Stretching zero-point energy of 3-fluoropropionitrile

Consider the 8 bonds of 3-fluoropropionitrile (SMILES N#CCCF), with the dihedral F–C–C–C near 60°, leaving out all other motion: 1 is C–F (1.374 Å, a = 2 Å⁻¹); 2 is C–C (1.528 Å, a = 1.8 Å⁻¹); 3 is C–C (1.465 Å, a = 1.84 Å⁻¹); 4 is C–N (1.158 Å, a = 2.15 Å⁻¹); 5 is C–H (1.103 Å, a = 1.95 Å⁻¹); 6 is C–H (1.104 Å, a = 1.95 Å⁻¹); 7 is C–H (1.103 Å, a = 1.94 Å⁻¹); 8 is C–H (1.103 Å, a = 1.94 Å⁻¹). With Δrᵢ a bond's extension and aᵢ its Morse parameter, let xᵢ = aᵢΔrᵢ ∈ ℝ, pᵢ = −i∂/∂xᵢ and yᵢ = 1 − exp(−xᵢ). Wilson's kinetic matrix and B3LYP/def2-SVP force constants, rounded and without couplings under 0.4%, give symmetric matrices g and f. In cm⁻¹, H = p·gp + y·fy, with

p·gp = 9.17p₁² + 9.1p₂² + 9.51p₃² + 12.1p₄² + 68.9(p₅² + p₆²) + 68.2(p₇² + p₈²) − 3.5(p₁p₂ + p₁p₅ + p₂p₅) − 3.6p₁p₆ − 3.7p₂p₃ − 3.2(p₂p₆ + p₂p₈ + p₃p₇ + p₃p₈) − 3.3p₂p₇ − 11p₃p₄ − 3.4p₅p₆ − 3.1p₇p₈,
y·fy = 37900y₁² + 33900y₂² + 39400y₃² + 109000y₄² + 34500y₅² + 34400y₆² + 35100y₇² + 34900y₈² + 5700y₁y₂ + 2900y₁y₅ + 3000y₁y₆ + 4100y₂y₃ − 820y₂y₄ + 1000y₂y₅ + 910y₂y₆ + 980y₂y₇ + 750y₂y₈ + 1100y₃y₄ + 1600y₃y₇ + 1500y₃y₈ + 540y₅y₆ + 370y₇y₈.

Bound its lowest eigenvalue E. All claims are about this model, not about experiment.

Bounds, including any figure marked "at least", are rounded outwards (lower ones down, upper ones up); within lower bounds, ε and d·η/2 are rounded up, and the bonds' energies down. The percentages below come from the printed numbers.

Uncoupled, each bond would be a Morse oscillator with energy √(gᵢᵢfᵢᵢ) − gᵢᵢ/4, in all 587.235 + 553.144 + 609.745 + 1145.409 + 1524.543 + 1522.307 + 1530.147 + 1525.733 = 8998.263. Since |2gᵢⱼpᵢpⱼ| ≤ ε(gᵢᵢpᵢ² + gⱼⱼpⱼ²) for ε = |gᵢⱼ|/√(gᵢᵢgⱼⱼ), and likewise for f, paying for the cross terms leaves the shares (0.666, 0.343, 0.162, 0.487, 0.835, 0.839, 0.847, 0.849) of the gᵢᵢ and (0.837, 0.801, 0.891, 0.984, 0.936, 0.936, 0.957, 0.962) of the fᵢᵢ. So E ≥ 438.62 + 290.34 + 232.17 + 793.52 + 1348.63 + 1349.84 + 1378.53 + 1379.79 = 7211.44, and with one quantum in bond 3 the next level is at least 7673.48.

Completing a square with any vector field F(x) gives p·gp ≥ div F − F·g⁻¹F. Take F = N(y − η) for a matrix N with diagonal d, so that div F = Σdᵢ(1 − yᵢ), and put η = f⁻¹d/2. What remains is a quadratic form, and

E ≥ tr N − d·η/2 whenever f − Nᵀg⁻¹N ⪰ 0.

For N = diag(494.4, 334.4, 279.8, 809.2, 1461.5, 1462.3, 1450.5, 1446.1) that matrix has the pivots 9720, 19800, 27200, 23600, 2680, 1990, 2380, 1.24, and E ≥ 7738.2 − 63.65. The choice N = √(gf) makes the matrix vanish. Its trace is half the sum of the harmonic frequencies 912.0, 1104.2, 1212.5, 2393.7, 3050.6, 3061.4, 3106.9, 3117.0, which before their rounding is at least 8979.08. It has d = (580.16, 539.74, 564.75, 1127.81, 1540.40, 1538.19, 1546.19, 1541.83) and η = (0.00550, 0.00603, 0.00593, 0.00517, 0.0218, 0.0219, 0.0217, 0.0218), whose unrounded values give d·η/2 ≤ 75.01.

From above, take the product of exp(−bᵢ(1 − mᵢ)xᵢ + bᵢyᵢ), with b = (64.29, 61.04, 64.37, 94.91, 22.38, 22.34, 22.69, 22.62) and means ⟨y⟩ = m = (0.00561, 0.00622, 0.00652, 0.00526, 0.0218, 0.0219, 0.0217, 0.0218). Its energy is 4462.80 (kinetic) + 4462.66 (variances) + 75.67 (m·fm). Ritz's method multiplies it by polynomials in y. Each distance below is to the best opposite bound, 8904.07 or 8904.38, relative to the anharmonic correction 75.01.

method | bound | distance | time
N diagonal | ≥ 7674.55 | 1640% | 40 ms
N on bonds that meet (34 entries) | ≥ 8874.3 | 40% | 60 ms
N full (64 entries) | ≥ 8904.07 | 0.41% | 30 ms
degree 0 (1 function) | ≤ 9001.2 | 129% | 50 ms
degree 2 (45 functions) | ≤ 8910.6 | 8.7% | 60 ms
degree 4 (495 functions) | ≤ 8904.79 | 0.96% | 100 ms
degree 6 (3003 functions) | ≤ 8904.38 | 0.41% | 200 ms

Temple's inequality cannot start, since 7673.48 is 1230 below the trial energy. So 8904.07 ≤ E ≤ 8904.38 for 3-fluoropropionitrile, and the uncoupled value is too high by at least 93.

Forcing some entries of N to zero, and maximizing its trace again, shows what the 5 kinds of pair with the largest |NᵢⱼNⱼᵢ| are worth; the loss is the fall in the lower bound. Couplings are relative to the geometric mean of the diagonal, and the correlation of the y's is the Ritz state's.

pairs | bonds | in g | in f | correlation | loss
(3,4) | C–C, C–N | −0.513 | 0.008 | −0.268 | 440
(2,3) | C–C, C–C | −0.199 | 0.056 | −0.140 | 75
(1,2) | C–F, C–C | −0.192 | 0.080 | −0.138 | 66
(2,8) | C–C, C–H | −0.064 | 0.011 | −0.033 | 40
(2,5) | C–C, C–H | −0.070 | 0.015 | −0.036 | 43

For other masses, recalculate the full N, and the Ritz value at degree 6 with b and m adapted to the new g. A deuteron on bond 5 makes g₅₅ = 37.12 and 8499.34 ≤ E ≤ 8499.67. A deuteron on bond 6 makes g₆₆ = 37.12 and 8500.04 ≤ E ≤ 8500.36. A deuteron on bond 7 makes g₇₇ = 36.75 and 8498.19 ≤ E ≤ 8498.51. A deuteron on bond 8 makes g₈₈ = 36.75 and 8499.46 ≤ E ≤ 8499.78. In this model deuterium therefore prefers bond 7 (C–H), by at least 0.83 cm⁻¹.

Gaps and ratios use the printed bounds unless stated. Intermediate decimals and uncertified values are each rounded from full precision. The final lower bound is that of the full N, kept to eight decimals.